Sum-rule bounds on the frontier π polarizability of tetracyanoquinodimethane

Tetracyanoquinodimethane, C₁₂H₄N₄, has the SMILES N#CC(C#N)=C1C=CC(=C(C#N)C#N)C=C1, whose order numbers its heavy atoms. It is held planar, with these (y, z) in Å and their images under y → −y and z → −z: N1 (−2.21, 4.17), C2 (−1.21, 3.57), C3 (0, 2.82), C6 (0, 1.43), C7 (1.24, 0.68). Hydrogens lie on the outer bisectors, with C–H = 1.09 Å. Ĥ is the Coulomb Hamiltonian of 6 of its 16 valence π electrons (98 electrons in all are frozen) in 11 orbitals: π₆² π₇² π₈² of Hartree–Fock (RHF) in 6-31G, and the 8 virtual π combinations closest to the STO-3G space. Its rounded integrals define a finite-basis problem, not the continuum one. Energies are in Eh, with totals counted from E(RHF) = −674.164 Eh. The Fock levels are π₆ −0.448 (18% each on C6 and C9), π₇ −0.435, π₈ −0.340 (21% each on C10 and C3), π₉ −0.028 (16% each on C10 and C3), π₁₀ 0.146 (25% each on C6 and C9), π₁₁ 0.178, π₁₂ 0.253, π₁₃ 0.254, π₁₄ 0.308, π₁₅ 0.394 (13% each on C10 and C3) and π₁₆ 0.431 (11% each on C6 and C9). Percentages are uncertified weights of orbitals on atoms and, below, of vectors in excitations i → a of the RHF determinant (only the largest are listed).

ψ is the lowest of 2335 ¹Ag states (in D₂h). An excited state n, at ω above it, has strength s = |⟨n|Z|ψ⟩|², where Z sums the electrons' coordinates. Bound α_zz = 2Σs/ω, and likewise α_yy, in atomic units, from the sums m_k = Σsωᵏ, which are expectation values in ψ, and a sharp floor under ω. Bounds are rounded outwards. Widths are taken from the printed bounds; other table entries, intermediate steps and diagnostics use unrounded values.

Z takes ψ into 2260 excited ¹B₁u states, as 77% π₈ → π₉ and 9.1% π₇ → π₁₁. The lowest (91% π₈ → π₉) has ω ≥ Δ = 0.211. Both ψ and Δ come from an untimed diagonalization, and are then verified. The sums are m₀ = 21.0856, m₁ = 5.49247, m₂ = 1.75492 and m₃ = 0.792280. Putting every ω at Δ gives Unsöld's α_zz ≤ 2m₀/Δ = 42.171/0.211 ≈ 200. The mean is a₁ = m₁/m₀ = 0.26048, so by convexity α_zz ≥ 42.171/0.26048 ≈ 161. With the variance b₁² = m₂/m₀ − a₁² ≈ 0.015376, the worst case is a 2×2 matrix with elements a₁, b₁ and a* that has one level at Δ. That needs a* = 0.211 + 0.015376/(0.26048 − 0.211) ≈ 0.522, so α_zz ≤ 42.171/(0.26048 − 0.015376/0.5217) ≈ 183. From m₃ the true element is a₂ ≈ 0.7732, and 42.171/(0.26048 − 0.015376/0.7732) ≈ 175.2 is a lower bound again. In general the sums through m_2k fix k Lanczos steps, and α_zz = 2m₀/(a₁ − b₁²/(a₂ − b₂²/…)). As the derivatives of 1/ω alternate in sign, this is too low when cut off after a_k (Gauss), and too high when closed by the a* that puts a pole at Δ (Radau):
k | a_k | b_k | a* | α_zz ≥ | ≤ | width/middle
1 | 0.2605 | 0.1240 | 0.5217 | 161 | 183 | 13%
2 | 0.7732 | 0.4176 | 0.9046 | 175.2 | 180.3 | 2.9%
3 | 1.126 | 0.4343 | 1.064 | 178.98 | 179.92 | 0.52%
4 | 1.460 | 0.5957 | 1.106 | 179.62 | 179.85 | 0.13%
5 | 1.744 | 0.6628 | 0.8993 | 179.744 | 179.808 | 0.036%
6 | 1.843 | 0.8071 | 0.9014 | 179.768 | 179.791 | 0.013%

The 6 steps take 35 ms. At k = 2, Gauss puts the rounded strengths 20.03 at 0.232 and 1.05 at 0.802, and Radau 17.33 at 0.211, 3.62 at 0.459 and 0.14 at 1.268. The uncertified spectrum's main lines are 17.3 at 0.212 (91% π₈ → π₉), 1.73 at 0.409 (51% π₆ → π₁₀) and 1.11 at 0.440 (38% π₇ → π₁₁). Radau's pole at Δ gives 91% of its bound, and the real level 91% of α_zz. The upper side has 9.1% of the unrounded slack. The oscillator strengths sum to 2m₁ = 11.0, against 6 active electrons, and Kirkwood's continuum formula 4m₀²/6 = 296.4 is no lower bound here: it exceeds the upper one.

Y takes ψ into 2240 excited ¹B₂u states, as 37% π₈ → π₁₂, 19% π₆ → π₁₃ and 18% π₇ → π₁₀. The lowest (43% π₇ π₈ → π₉²) has ω ≥ Δ = 0.320. Here m₀ = 8.231, so α_yy ≤ 16.46/0.320 ≈ 51.5, and then:
k | a_k | b_k | a* | α_yy ≥ | ≤ | width/middle
1 | 0.4631 | 0.09371 | 0.3814 | 35.5 | 37.5 | 5.5%
2 | 0.9542 | 0.3836 | 0.5768 | 36.26 | 36.54 | 0.77%
3 | 1.060 | 0.3950 | 0.6431 | 36.394 | 36.441 | 0.13%

By each table's last row, the difference α_zz − α_yy lies in [143.327, 143.397], and its sign is settled at k = 1. At a frequency ν < 0.211, 2/ω becomes 1/(ω − ν) + 1/(ω + ν). At k = 6, the ν² coefficient of α_zz lies in [3713.3, 3719.7], and α_zz(ν) in:
ν | k = 1 | k = 2 | k = 6
0.063 | [171, 200] | [189.0, 196.7] | [195.907, 195.964]
0.13 | [215, 289] | [254, 283] | [279.53, 280.08]
0.19 | [345, 923] | [526, 888] | [845, 871]